Zero-point energy of ⁸⁸Sr³⁵Cl⁺ from local energies

The ¹Σ⁺ state of ⁸⁸Sr³⁵Cl⁺, not rotating, is modelled in cm⁻¹ on the whole line by

H = −0.9703 d²/dx² + V, V = 32990y² − 700y³ + 2100y⁴, y = 1 − e⁻ˣ < 1.

Here x = 1.2(r − 2.485) for a bond length r in Å, and the reduced mass 25.017 u gives the kinetic coefficient K = 0.9703. V was fitted to CCSD(T)/def2-TZVPP energies from 2.24 to 2.81 Å (rms error 1 cm⁻¹ about its unrounded minimum) and made to keep a single well outside that range; the rounded numbers define H.

Enclose the lowest eigenvalue E₀, and test the spectroscopic formulas for ⁸⁸Sr³⁵Cl⁺ against it. All claims are about this model, not about experiment.

Bounds, including any figure marked "at least", are rounded outwards (lower ones down, upper ones up). Slacks and percentages come from the printed numbers.

Expanding, V = 32990(x² − 1.021x³ + 0.6788x⁴ + …). Perturbation theory then gives levels Y₀₀ + ωₑ(v + ½) − ωₑxₑ(v + ½)², with ωₑ = 2√(0.9703·32990) = 357.827875, ωₑxₑ = 0.909354 and Dunham's constant Y₀₀ = 0.025640.

A Morse curve D(y − η)² has levels (2v + 1)√(KD)(1 − η) − K(v + ½)². With D = 32941 and η = 2.4×10⁻⁵, V minus that curve is about −1.897×10⁻⁵ + 1.581y + 49y² − 700y³ + 2100y⁴, which is at least −0.011 (lowest at y = −0.013). So

E₀ ≥ √(0.9703·32941)·0.999976 − 0.9703/4 − 0.011 ≥ 178.52.

For A = d/dx + W(y), H = K A†A + U with U = V − KW² + K(1 − y)dW/dy, so E₀ ≥ min U. A linear W repeats the Morse comparison. A term wy² in W would cancel the −700y³ at w ≈ −1.96, and keeps U bounded below for |w| < √(2100/0.9703) = 46.5. Take

W = −0.5106 + 184.43y − 1.95y²,
U ≈ 178.6995 + 0.009621y − 12.34y² − 2.086y³ + 2096y⁴.

U has minima 178.6811 at y = −0.054 and 178.6815 at y = 0.054, so E₀ ≥ 178.681. That removes 84% of the Morse bound's slack. It is still 0.031 under the best upper bound below, 178.7121187. In an uncertified grid solution the discarded K⟨A†A⟩ accounts for 1.4×10⁻⁵ cm⁻¹, and the rest is the mean of U above the bound.

From above, take φ = exp(−183.98x − 184.5e⁻ˣ). Integrating by parts, 369⟨yⁿ⁺¹⟩ = (1.04 − n)⟨yⁿ⟩ + n⟨yⁿ⁻¹⟩, so ⟨y⟩ = 0.002818, ⟨y²⟩ = 0.00271033262, ⟨y³⟩ = 8.2248×10⁻⁶ and ⟨y⁴⟩ = 2.19915×10⁻⁵. The kinetic energy is 0.9703·183.98/2, and

E₀ ≤ ⟨H⟩ ≈ 89.2578970 + 89.4138732 − 0.0057573 + 0.0461822, at most 178.712196.

The local energy Hφ/φ ≈ 178.758 + 7.161y − 39.25y² − 700y³ + 2100y⁴ has variance σ² = 0.076827. Also V ≥ 32900y², which puts E₁ above 533.8. Temple's inequality, E₀ ≥ ⟨H⟩ − σ²/(E₁ − ⟨H⟩), then lowers ⟨H⟩ by 0.076827/(533.8 − 178.712196) ≈ 0.0002164, to E₀ ≥ 178.711978.

Now multiply φ by a polynomial F(y). Any positive ψ gives Barta's bound E₀ ≥ min Hψ/ψ, which is the factorization with W = −ψ′/ψ; a linear program chooses F for it. Temple's bound uses the F of lowest energy (Ritz's). Each slack is the distance below 178.7121187, relative to the anharmonic shift |E₀ − ωₑ/2| = 0.202.

degree ≤ | Barta | slack | Temple | slack | Ritz (upper) | time
0 | 175.20 | 1740% | 178.711978 | 0.070% | 178.712196 | 200 ms
2 | 178.46 | 125% | 178.71197 | 0.074% | 178.712182 | 500 ms
4 | 178.686 | 13% | 178.7121186 | 5.0×10⁻⁵% | 178.7121188 | 500 ms
6 | 178.71196 | 0.079% | 178.7121186 | 5.0×10⁻⁵% | 178.7121187 | 800 ms
8 | 178.7121107 | 0.0040% | 178.7121186 | 5.0×10⁻⁵% | 178.7121187 | 1.3 s

Barta's certificate for degree ≤ 4 is F = 1 − 0.00938y + 0.031y² + 0.676y³ + 0.28y⁴. Its local energy dips to 178.6861 at y = −0.052 and 178.6860 at y = 0.050, while φ has an rms width of 0.052 in y. Sturm's theorem shows that neither F nor (H − 178.686)(Fφ)/φ has a root with y ≤ 1.

Barta's bound passes Temple's for φ alone at degree 8. For ⁸⁸Sr³⁵Cl⁺ the best enclosure is 178.7121186 ≤ E₀ ≤ 178.7121187 cm⁻¹. Hence ωₑ/2 = 178.914 is too high by at least 0.20, ωₑ/2 − ωₑxₑ/4 = 178.6866 is too low by at least 0.025 and ωₑ/2 − ωₑxₑ/4 + Y₀₀ = 178.712239 is too high by at least 0.00012.

Gaps and ratios use the printed bounds unless stated. Intermediate decimals and uncertified values are each rounded from full precision. The final lower bound is the table's at degree 4, and the worked certificates are lower rungs.